Weighted cluster bounds for the site-dependent Hubbard model on the square lattice at n = 1

Spin-½ electrons move on an infinite two-dimensional lattice with sites A and B in each cell. Each cell's bonds, with the far end's cell offset in brackets, are A–B, B–A(1,0), B–A(0,1), B–A(1,1). Each site has four bonds.

  H = −Σ_bonds t T_ij + Σ_sites (U/2) q_i²,

with T_ij = Σ_σ (c†_iσ c_jσ + h.c.) and q_i = n_i − 1. Here t = 1; U = 2 on A; U = −2 on B. There is n = 1 electron per site, and e is the ground-state energy per site. How well do clusters of 2 to 8 sites, and stars, bound e from below?

Bounds are rounded outwards (lower ones down, upper ones up), and levels are rounded down unless marked “about”. Unless stated otherwise, gaps and percentages come from the printed numbers.

Single bonds. Sharing each site's terms equally among its bonds writes H as a sum of two-site operators h.
  4 per cell (1 = A, 2 = B): h = −T_12 + 0.25 q_1² − 0.25 q_2². Its covalent and even ionic singlets form [[0, −2], [−2, 0]]. With N = 0 to 4 electrons the lowest levels are 0, −0.25√17 ≥ −1.0308, −2, −0.25√17 ≥ −1.0308 and 0.
The minima add, so e ≥ 4 × (−2)/2 = −4.0000.

Stars. Give each site its own terms and half of each of its bonds. Its neighbours then enter through a single orbital 2, with hopping ½√(Σt²).
  A: Σt² = 4 × 1², so h = −T_12 + q_1², with lowest levels 1, 0.5 − 0.5√5 ≥ −0.6181, 0.5 − 0.5√17 ≥ −1.5616, 0.5 − 0.5√5 ≥ −0.6181 and 1 for N = 0 to 4.
  B: Σt² = 4 × 1², so h = −T_12 − q_1², with lowest levels −1, −0.5 − 0.5√5 ≥ −1.6181, −0.5 − 0.5√17 ≥ −2.5616, −0.5 − 0.5√5 ≥ −1.6181 and −1 for N = 0 to 4.
So e ≥ [−1.5616 − 2.5616]/2 = −2.0616.

Upper bounds come from trial states. Uncorrelated sites, filled at random so as to minimize just the on-site terms, have energy −0.5. A Hartree–Fock state with no appreciable local spins and about equal densities on equivalent sites gives e ≤ −1.6210. Separate strips holding 7/8 of the bonds, in matrix-product states of bond dimension 50, give e ≤ −1.4768. A gap is the distance from a lower bound to −1.6210, relative to the energy −0.5 + 1.6210 = 1.1210 gained over the uncorrelated sites.

Anderson's clusters. Averaging a ground state over the lattice's symmetries keeps its energy and gives equivalent terms equal means. So if a cluster operator h has the same total coefficient, for each type of term, as one cell of H, then 2e = ⟨h⟩, which is at least the lowest level λ of h over all sectors of particle number and Sᶻ. Particle–hole symmetry makes a chemical potential unnecessary. A cluster's means refer to the lowest state of h, or to a mixture if there are several. The table gives the lower bound on e when each total is shared equally, and when the shares are optimized. Sites are named by position, so B10 is site B of cell (1,0).
row | sites | shape | bonds | largest sector | equal weights | optimized | gap | seconds
(a) | A00 B00 A01 | path | 2 | 9 | −2.9039 | −2.9039 | 114% | <0.1
(b) | B00 A01 B01 A11 | 4-ring | 4 | 36 | −2.1457 | −2.1457 | 47% | <0.1
(c) | A00 B00 A01 A10 | star | 3 | 36 | −2.4354 | −2.4354 | 73% | <0.1
(d) | A00 B00 A01 B01 A11 | 4-ring, one dangling site | 5 | 100 | −2.2958 | −2.1093 | 44% | 0.1
(e) | A00 B00 A01 A10 A11 | star | 4 | 100 | −2.1572 | −2.1572 | 48% | <0.1
(f) | B00 A01 B01 A10 B10 A11 | two 4-rings | 7 | 400 | −2.2059 | −2.0581 | 39% | 0.3
(g) | A00 B00 A01 B01 A10 A11 | 4-ring, two dangling sites | 6 | 400 | −2.1926 | −2.0876 | 42% | 0.2
(h) | A00 B00 A01 B01 A10 B10 A11 | two 4-rings, one dangling site | 8 | 1225 | −2.1968 | −2.0441 | 38% | 1
(i) | B00 A01 B01 A02 B02 A11 B11 A12 | three 4-rings | 10 | 4900 | −2.0651 | −1.9511 | 29% | 12
(j) | A00 B00 A01 B01 A10 B10 A11 B11 | two 4-rings, two dangling sites | 9 | 4900 | −2.2409 | −2.0297 | 36% | 12
With equal weights (d), (e), (f), (g), (h) and (j) each lose to some smaller cluster. Optimized, (f) with 6 sites beats every equal-weight row.

Number the sites as listed, from 1. Row (d) has bonds 12 23 25 34 45. Its optimized weights round to
  h = −0.18 T_12 − 2.01(T_23 + T_25)/2 − 1.81(T_34 + T_45)/2 + 0.19 q_1² + 0.81(q_3² + q_5²)/2 − 0.61 q_2² − 0.39 q_4².
With 0, 1, 2, … electrons the lowest levels are about 0.00, −1.92, −3.81, −4.03, −4.221, −4.217, −4.221, −4.03, −3.81, −1.92, 0.00. The proved minimum gives e ≥ −4.2208/2 = −2.1104. A separate certificate, not shown, has less rounded coefficients, and its own minimum over all particle numbers gives −2.1093.

Row (f) has bonds 12 14 16 23 36 45 56. Its optimized weights round to
  h = −1.06(T_12 + T_14)/2 − 0.99 T_16 − 0.89(T_23 + T_45)/2 − 1.06(T_36 + T_56)/2 + 0.51(q_2² + q_4²)/2 + 0.49 q_6² − 0.49 q_1² − 0.51(q_3² + q_5²)/2.
The levels are about 0.00, −1.58, −3.07, −3.57, −4.00, −4.116, −4.117, −4.116, −4.00, −3.57, −3.07, −1.58, 0.00. The proved minimum gives e ≥ −4.1171/2 ≥ −2.0586. A separate certificate with less rounded coefficients gives −2.0581.

Row (h) has bonds 12 23 25 27 34 47 56 67. In its certificate, h is the sum over rows of the coefficient times the average of the operators.
operators | equal share | mean at equal shares (uncertified) | optimized coefficient, rounded
T_ij, total −4:
  T_12 | 1/8 | 1.47 | −0.2
  T_23, T_25 | 1/4 | 0.92 | −1.18
  T_27 | 1/8 | 0.30 | −1
  T_34, T_56 | 1/4 | 1.27 | −0.77
  T_47, T_67 | 1/4 | 1.20 | −0.85
q_i² on A, total 1:
  q_1² | 1/4 | 0.41 | 0.09
  q_3², q_5² | 1/2 | 0.43 | 0.49
  q_7² | 1/4 | 0.44 | 0.42
q_i² on B, total −1:
  q_2² | 1/3 | 0.53 | −0.55
  q_4², q_6² | 2/3 | 0.55 | −0.45
The levels are about 0.00, −1.49, −2.98, −3.42, −3.78, −3.94, −4.062, −4.088, −4.062, −3.94, −3.78, −3.42, −2.98, −1.49, 0.00. The proved minimum gives e ≥ −4.0883/2 ≥ −2.0442. A separate certificate with less rounded coefficients gives −2.0441. Equal weights let ⟨T_12⟩ exceed ⟨T_27⟩ by 1.17, and the optimum brings both to about 0.99.

Reweighting (h) gains 0.1527, or 27% of its gap at equal weights. By the unrounded bounds of separate runs, reweighting only T_ij gives 94% of that gain and only q_i² gives under 1%.

The gap 0.4231 of (h) splits among the terms of H by the difference of their uncertified means:
term | coefficient per site | mean in the bound | in the best trial state | part of the gap
T_ij | −2 | 0.987 | 0.811 | 0.352
q_i² on A | 0.5 | 0.415 | 0.500 | 0.043
q_i² on B | −0.5 | 0.555 | 0.500 | 0.028

Result: −1.9511 ≤ e ≤ −1.6210, a gap of 29%. The lower bound comes from row (i), by a separate certificate that is not shown.